Seven pairs in 14 random-matrix levels, with constant pairing

A grain has 14 twofold levels at ε₁, …, ε₁₄ = 0, 1, 2.2, 3.7, 4.1, 4.7, 6.2, 6.9, 7.9, 8, 9.5, 11.3, 12.9, 13. With b_i† creating a pair in level i and n_i = b_i†b_i = 0 or 1, H = Σ 2ε_i n_i − Σ G_ij b_i†b_j, where G_ij = 0.3 for all i and j. Bound the lowest energy E of 14 electrons that are all paired (3,432 states).

Bounds are rounded outwards (lower ones down, upper ones up). Gaps come from the printed numbers.

The best single filling of seven levels gives E ≤ 43.8 − 2.1 = 41.7. Second-order perturbation theory lowers that by 0.3²/1.4 + 0.3²/3.4 + 0.3²/3.6 + 0.3²/4.4 + … (49 terms) ≈ 0.466, to 41.234, which the bounds below show to be over E. ⟨H⟩ is linear in the positive matrix P_ij = ⟨b_i†b_j⟩ of trace 7, and a single pair's energies are ≥ −0.52, 1.62, 4.03, 6.92, …, so E ≥ 7·(−0.52) = −3.64. Yang's cap of 7·8/14 = 4 on P's eigenvalues gives E ≥ 4·(−0.52) + 3·1.62 ≥ 2.78.

Projected BCS gives E ≤ 40.924 and diagonalization gives E ≤ 40.873, a gain of 0.827 on the single filling, and gaps are shares of that. Minimizing ⟨H⟩ under more and more conditions that every state obeys (⪰ 0 marks a Gram matrix) gives lower bounds:
(1) P ⪰ 0, ⟨n_i⟩ ≤ 1 and Σ⟨n_i⟩ = 7 (105 moments, 40 ms): E ≥ 24.496, gap 1980%. This optimum has |P(1,2)| = 1.00, above √((1 − ⟨n₁⟩)(1 − ⟨n₂⟩)) = √((1 − 1.00)(1 − 1.00)), which (2) forbids.
(2) Holes, ⟨b_i b_j†⟩ ⪰ 0 (105 moments, 60 ms): E ≥ 40.780, gap 11%.
(3) Positive density matrices for all 91 sets of two levels (196 moments, 0.2 s): E ≥ 40.780, no gain to these digits.
(4) ⟨n_i n_j⟩ ⪰ 0 and Σ_j ⟨n_i n_j⟩ = 7⟨n_i⟩ (196 moments, 0.2 s): E ≥ 40.836, gap 4.5%. This optimum violates (5), with the eigenvalue −0.0054 at k = 8.
(5) The 28 matrices ⟨m b_i†b_j + (1 − m) b_j b_i†⟩ ⪰ 0, with m = n_k or 1 − n_k and i, j ≠ k (196 moments, 0.3 s): E ≥ 40.837, gap 4.4%.
(6) Both halves of (5) separately, with Σ_(k≠i,j) ⟨n_k b_i†b_j⟩ = 6 P_ij for i ≠ j (1,288 moments, 2 s): E ≥ 40.846, gap 3.3%.
At (5), dropping (2) gives 40.809, (3) gives 40.780 and (4) gives 40.812.

Some of the moments at some of these optima (uncertified), beside the trial states':
optimum | (1) | (2) | (4) | (6) | projected BCS | diagonalization
⟨n₁⟩ | 1.00 | 0.99 | 0.99 | 0.99 | 1.00 | 0.99
⟨n₄⟩ | 1.00 | 0.97 | 0.98 | 0.98 | 0.98 | 0.98
⟨n₅⟩ | 1.00 | 0.96 | 0.97 | 0.97 | 0.98 | 0.98
⟨n₆⟩ | 1.00 | 0.94 | 0.96 | 0.96 | 0.97 | 0.96
⟨n₇⟩ | 0.41 | 0.79 | 0.82 | 0.82 | 0.86 | 0.83
⟨n₈⟩ | 0.22 | 0.21 | 0.16 | 0.16 | 0.12 | 0.15
⟨n₉⟩ | 0.12 | 0.06 | 0.05 | 0.05 | 0.04 | 0.05
⟨n₁₀⟩ | 0.11 | 0.06 | 0.04 | 0.05 | 0.04 | 0.04
⟨n₁₁⟩ | 0.06 | 0.02 | 0.02 | 0.02 | 0.02 | 0.02
⟨n₁₄⟩ | 0.02 | 0.01 | 0.01 | 0.01 | 0.005 | 0.005
P(7,1) | 0.64 | 0.04 | 0.03 | 0.03 | 0.03 | 0.03
P(7,6) | 0.64 | 0.11 | 0.07 | 0.07 | 0.07 | 0.07
P(7,8) | 0.30 | 0.37 | 0.33 | 0.31 | 0.24 | 0.29
P(7,9) | 0.22 | 0.18 | 0.15 | 0.16 | 0.15 | 0.15
P(7,14) | 0.09 | 0.05 | 0.04 | 0.04 | 0.05 | 0.04
P's top eigenvalue | 7.00 | 1.48 | 1.34 | 1.34 | 1.29 | 1.31

So E is 40.846 to 40.873, with the lower bound from step (6), whose own certificate isn't printed. Other sectors are bounded by separate runs of step (6) and of the trial states. With levels 7 and 8 blocked by single electrons (energy 6.2 + 6.9) and six pairs in the rest, the total is 42.381 to 42.384. Breaking that pair changes the energy by 1.508 to 1.538, against 0.7 without interaction. With levels 6 and 8 blocked by single electrons (energy 4.7 + 6.9) and six pairs in the rest, the total is 43.815 to 43.820. Breaking that pair changes the energy by 2.942 to 2.974, against 2.2 without interaction.